¹⁰⁴Sb in the d5/2–g7/2 shell model with pairing and quadrupole forces

¹⁰⁴Sb is modelled as one proton and three neutrons outside an inert ¹⁰⁰Sn core, in the finite basis of the orbits 1d5/2 and 0g7/2 at ε = 0 and 0.2 MeV. They interact only through isovector pairing of time-reversed states, with G = 0.2 MeV (so that a J = 0 pair in one orbit gains (j + ½)G), and the force −0.04 MeV·(r₁r₂/b²)² P₂(cos θ₁₂) between distinct nucleons, for oscillator orbitals of length b. Bound the ground-state energy E, the lowest of 504 levels.

After allowing for any numerical error, bounds are rounded outwards (lower ones down, upper ones up). Gaps come from the printed numbers, and each set of other percentages is rounded to sum to 100%, counting any unlisted rest.

Diagonal elements of the interaction V, in MeV:
d5/2–d5/2, J = 0…5: −0.88, −0.18, −0.03, 0.11, 0.14, −0.10
d5/2–g7/2, J = 1…6: −0.25, −0.11, 0.02, 0.15, 0.11, −0.13 (T = 0) and −0.24, −0.12, 0.05, 0.12, 0.13, −0.10 (T = 1)
g7/2–g7/2, J = 0…7: −1.09, −0.23, −0.13, −0.01, 0.10, 0.15, 0.10, −0.13
Between J = 0 pairs in d5/2, g7/2, V ≈ [−0.88, −0.72; −0.72, −1.09].

Average over all determinants of protons (d5/2)¹, neutrons (d5/2)³. Pair counts times means of the unrounded V, isospin 0 then 1, are 1.75·(−0.040) + 4.25·0.015 for d5/2–d5/2. With Σε = 0, this centroid gives E ≤ 0.00.

H is the sum over 6 pairs of V + (ε₁ + ε₂)/3, whose lowest eigenvalues, with their (J, T), are at least −1.634 (0, 1), −0.245 (1, 0), −0.199 (0, 1) and −0.178 (1, 1). So E ≥ 6·(−1.634) ≥ −9.81. By Yang's bound one pair state holds at most 4·26/(2·28) = 13/7 pairs, so filling the multiplets gives E ≥ (39/7)·(−1.634) + (3/7)·(−0.245) ≥ −9.21.

Minimizing ⟨H⟩ over two-body density matrices that obey necessary conditions gives a lower bound. Coupled to good angular momentum, the matrix has 43 entries, with ⟨T²⟩ ≥ 2. D, Q and G require ⟨O†O⟩ ≥ 0 for O = aa, a†a† and a†a, and T1 and T2 require ⟨O†O + OO†⟩ ≥ 0 for a†a†a† and a†a†a, in blocks labelled by the rank and isospin of O. Where a row's optimum clearly violates a block not yet imposed, one is named. The last row gives up isospin averaging, to fix exactly Z = 1 valence proton.
conditions | blocks, largest size | E ≥ | gap | violated eigenvalue | time
D | 14, 3 | −9.80 | 295% | G(1, 0): −0.32 | 20 ms
DQ | 28, 3 | −9.80 | 295% | G(1, 0): −0.32 | 40 ms
DG | 30, 4 | −3.55 | 43% | T2(5/2, 1/2): −0.016 | 60 ms
DQG | 44, 4 | −3.55 | 43% | T2(5/2, 1/2): −0.016 | 60 ms
+T1 | 63, 17 | −3.55 | 43% | T2(5/2, 1/2): −0.016 | 0.1 s
+T2 | 84, 49 | −3.39 | 37% | – | 0.6 s
+sharp Z | 88, 97 | −2.80 | 13% | – | 8 s
From above, Hartree–Fock (0.2 s) gives −0.80 and diagonalization (504 states, 20 ms) gives −2.48. So −2.80 ≤ E ≤ −2.48 MeV, with the lower bound from the +sharp Z row, whose own certificate isn't printed. Gaps to that upper bound are shares of 2.48 MeV, the trial state's gain below the centroid.

In the trial state, the DQG certificate's squares make up its gap of 1.07 MeV (D 45%, T² 45%, G 10%). Of its 16 G blocks, these matter most. Listed, from unrounded values, are the lowest eigenvalue at the DQ optimum, the MeV lost if the block is dropped, its squares' value in the trial state, and the main transitions in its leading square.
block | eigenvalue | loss | value | transitions
(5, 0) | −0.32 | 0.22 | 0.04 | 71% g7/2→g7/2, 18% g7/2→d5/2, 11% d5/2→g7/2
(6, 0) | −0.29 | 0.18 | 0.01 | 62% g7/2→d5/2, 38% d5/2→g7/2
(3, 0) | −0.32 | 0.18 | 0.03 | 43% g7/2→g7/2, 33% d5/2→d5/2, 15% g7/2→d5/2
(1, 0) | −0.32 | 0.17 | 0.002 | 41% g7/2→g7/2, 37% g7/2→d5/2, 21% d5/2→g7/2
(7, 0) | −0.26 | 0.12 | 0.01 | 100% g7/2→g7/2
(4, 0) | −0.29 | 0.013 | 0.02 | 61% g7/2→d5/2, 39% d5/2→g7/2
(2, 0) | −0.29 | 0.0087 | 0.004 | 62% g7/2→d5/2, 38% d5/2→g7/2

The orbits' occupations (uncertified), and the number of pairs in the fullest J = 0 isotriplet, with I the total spin:
optimum | d5/2 | g7/2 | pairs | ⟨I²⟩
DQ | 1.89 | 2.11 | 6.00 | −99.5
DQG | 2.17 | 1.83 | 2.00 | 2.1
+T1 | 2.17 | 1.83 | 2.00 | 2.1
+T2 | 2.05 | 1.95 | 1.90 | 0.4
Hartree–Fock | 2.87 | 1.13 | 0.46 | 47.6
diagonalization | 2.01 | 1.99 | 1.63 | 0

With ⟨H⟩ ≤ −2.48 added, the last rung proves that the lowest state has, on average, 0.99 to 3.30 nucleons in d5/2 and 0.70 to 3.01 in g7/2. So d5/2 holds at least 0.70 fewer than the 4 of simple filling.